Local energies of the spin-(3/2, 1) XXZ bond-alternating chain with a staggered field along x

Each cell n ∈ ℤ has spins aₙ and bₙ of lengths 3/2 and 1 (ħ = 1), and

H = Σₙ [aˣₙbˣₙ + aʸₙbʸₙ + 2 aᶻₙbᶻₙ − 2 (bˣₙaˣₙ₊₁ + bʸₙaʸₙ₊₁) − 4 bᶻₙaᶻₙ₊₁ + 0.1 aˣₙ − 0.1 bˣₙ].

Bound the ground-state energy per cell, e, by Barta's inequality with Jastrow functions.

Bounds are rounded outwards (lower ones down, upper ones up), but a fraction's decimal after ≈ is rounded to the nearest. Gaps come from the printed bounds.

No pattern of turns by π about z, repeating every one or two cells, makes all off-diagonal elements negative. So replace each by minus its size, which gives an energy e′ ≤ e. The gaps below include e − e′. The ground state is then nonnegative, so for any ψ > 0, e′ is an average of the local energy Hψ/ψ per cell over configurations, and at least its minimum. For spins of length s and z component m, put ψ = φ Π √binomial(2s, s + m). A step from m to m ± 1 then contributes s ∓ m in place of a square root. A pattern lists the sites in the order a₁, b₁, a₂, … and repeats. In patterns, +, 0 and − are m = 1, 0 and −1. Single and double arrows are m = ±½ and ±3/2.

For φ = 1 the local energy is −3.25 on ⇑+, −4.75 on ⇑0, −6.25 on ⇑−, −4.25 on ↑+, −5.25 on ↑− and −12.25 on ⇑−⇓+, and a search of all patterns finds nothing lower than −12.25.

For φ = Πₙ u^((aᶻₙ)²) v^((bᶻₙ)²), lowering aᶻₙ and raising bᶻₙ multiplies φ by u^(−2aᶻₙ + 1) v^(2bᶻₙ + 1); lowering bᶻₙ and raising aᶻₙ₊₁, by u^(2aᶻₙ₊₁ + 1) v^(−2bᶻₙ + 1); lowering aᶻₙ, by u^(−2aᶻₙ + 1); lowering bᶻₙ, by v^(−2bᶻₙ + 1) (with the values before the move).

pattern | local energy | at u = 3/2, v = 3/2
⇑+ | −3 − 0.15u⁻² − 0.1v⁻¹ | −3.1333
⇑0 | −0.15u⁻² − 4.5u⁻²v − 0.1v | −3.2167
⇑− | 3 − 9u⁻²v⁻¹ − 0.15u⁻² − 0.1v⁻¹ | 0.2000
↑+ | −1.1 − 0.1v⁻¹ − 3u²v⁻¹ − 0.05u² | −5.7792
↑0 | −0.1 − 3.1v − 0.05u² − 1.5u²v | −9.9250
⇑−⇓+ | −9 − 3u⁻²v⁻¹ − 0.15u⁻² − 0.1v⁻¹ | −10.0222
↑−↓+ | −3.1 − 2.1v⁻¹ − 2u²v⁻¹ − 0.05u² | −7.6125

Each piece of the local energy depends on at most two consecutive spins, so a configuration is a path through overlapping words, and the lowest is a cycle. The table shows a few, including the lowest from a search of them all, the pattern ⇑−⇓+, so e ≥ −451/45 ≈ −10.0222.

For φ = Πₙ u^((aᶻₙ)²) v^(2 aᶻₙbᶻₙ) w^((bᶻₙ)²) t^(2 bᶻₙaᶻₙ₊₁), lowering aᶻₙ and raising bᶻₙ multiplies φ by u^(−2aᶻₙ + 1) v^(2aᶻₙ − 2bᶻₙ − 2) w^(2bᶻₙ + 1) t^(−2bᶻₙ₋₁ + 2aᶻₙ₊₁); lowering bᶻₙ and raising aᶻₙ₊₁, by u^(2aᶻₙ₊₁ + 1) v^(−2aᶻₙ + 2bᶻₙ₊₁) w^(−2bᶻₙ + 1) t^(2bᶻₙ − 2aᶻₙ₊₁ − 2); lowering aᶻₙ, by u^(−2aᶻₙ + 1) v^(−2bᶻₙ) t^(−2bᶻₙ₋₁); lowering bᶻₙ, by v^(−2aᶻₙ) w^(−2bᶻₙ + 1) t^(−2aᶻₙ₊₁).

pattern | local energy | at u = 3/2, v = 4/5, w = 5/4, t = 5/4
⇑+ | −3 − 0.15u⁻²v⁻²t⁻² − 0.1v⁻³w⁻¹t⁻³ | −3.1467
⇑0 | −0.15u⁻² − 1.5u⁻²vwt³ − 3u⁻²v³wt − 0.05(v⁻³wt⁻³ + v³wt³) | −2.5604
⇑− | 3 − 0.15u⁻²v²t² − 3u⁻²v³w⁻¹t⁵ − 6u⁻²v⁵w⁻¹t³ − 0.1v³w⁻¹t³ | −0.1787
↑+ | −1 − 0.1(v⁻²t⁻² + v⁻¹w⁻¹t⁻¹) − u²v⁻¹w⁻¹t − 2u²vw⁻¹t⁻¹ − 0.05u²v²t² | −6.4090
⇑−⇓+ | −9 − 0.15u⁻²v²t⁻² − 3u⁻²v³w⁻¹t⁻⁵ − 0.1v³w⁻¹t⁻³ | −9.2272
↑0⇓+ | −2.5 − 1.5(u⁻²vwt + u⁻²v³w⁻¹t⁻¹) − 0.075u⁻²v² − 0.5v⁻¹wt⁻⁵ − 0.025(v⁻¹wt³ + vwt⁻³ + u²t²) − 0.05(t⁻² + v³w⁻¹t⁻¹) − 0.25u²v⁻³wt⁵ − u²v³w⁻¹t⁻¹ | −8.9827
⇑+↑−↓0 | −2/3 − u⁻²v⁻³wt − 0.05u⁻²v⁻² − (1/30)(v⁻³w⁻¹t⁻¹ + t⁻² + vw⁻¹t⁻¹ + v²t⁻²) − (1/3)v⁻¹wt⁻⁵ − (1/60)(v⁻¹wt³ + vwt⁻³ + u²v⁻²t² + u²t²) − (2/3)(vw⁻¹t⁻³ + u²v⁻⁵w⁻¹t⁻¹ + u²vw⁻¹t⁻¹) − (1/6)u²v⁻³wt⁵ | −9.2418
⇑+↓−↓0 | 4/3 − u⁻²v⁻³wt − 0.05u⁻²v⁻² − (4/3)v⁻⁵w⁻¹t − (1/30)(v⁻³w⁻¹t + v⁻²t² + v⁻¹w⁻¹t⁻¹ + t⁻²) − (1/3)(v⁻¹wt⁻⁵ + u²v⁻¹w⁻¹t⁻³) − (1/60)(v⁻¹wt³ + vwt⁻³ + u²t² + u²v²t⁻²) − (1/6)u²v⁻³wt⁵ − (2/3)u²v⁻¹w⁻¹t⁻¹ | −9.0032
⇑+↑0⇓−↓0 | 0.5 − 1.5u⁻²v⁻³wt − 0.075u⁻²v⁻² − 0.05(v⁻³w⁻¹t⁻¹ + t⁻²) − 0.5v⁻¹wt⁻⁵ − 0.025(v⁻¹wt³ + vwt⁻³ + u²t²) − u²v⁻³w⁻¹t⁻¹ − 0.25u²v⁻³wt⁵ | −9.1175

With words of four spins, the search finds no cycle below the pattern ⇑+↑−↓0, so e ≥ −9.2418.

A matrix-product state of bond dimension 32 gives e ≤ −9.1257. Each row below optimizes one factor for every product of z components of its type and of even degree. Distances count places in the order above. The factors printed above were simplified, so a row of the same type can do better. A gap is the distance to −9.1257 as a fraction of |e| ≈ 9.1257.

products | factors | e ≥ | gap | some lowest patterns | time
one site | 2 | −9.907 | 8.6% | ↑0, ⇑−⇓+, ↑−↓+ | 0.01 s
pairs, distance ≤ 1 | 4 | −9.217 | 1.0% | ⇑−⇓+, ↑0⇓+, ⇑+↑−↓0 | 0.04 s
pairs, distance ≤ 2 | 6 | −9.216 | 0.99% | ⇑−⇓+, ↑0⇓+, ⇑+↑−↓0⇑−↓0 | 0.08 s
pairs, distance ≤ 3 | 8 | −9.196 | 0.77% | ⇑−⇓+, ⇑−↓0↑0⇓+, ⇑0⇑0⇓−⇓0↑+ | 0.9 s
degree ≤ 4, distance ≤ 1 | 8 | −9.179 | 0.58% | ⇑−↓0, ⇑−⇓+, ↑0⇓+ | 0.09 s
degree ≤ 4, distance ≤ 2 | 20 | −9.160 | 0.38% | ⇑0⇓0, ⇑−↓0, ⇑−⇓+ | 0.9 s

So local energies and that state give −9.160 ≤ e ≤ −9.1257. The lower bound comes from the optimized factors of the row “degree ≤ 4, distance ≤ 2”, by a separate certificate that is not printed. For comparison, locally translation-invariant density matrices on four spins give e ≥ −9.1354 (0.3 s), a gap of 0.0097, which is 3.5 times narrower than the 0.0343 of local energies. Altogether, with those density matrices, −9.1354 ≤ e ≤ −9.1257.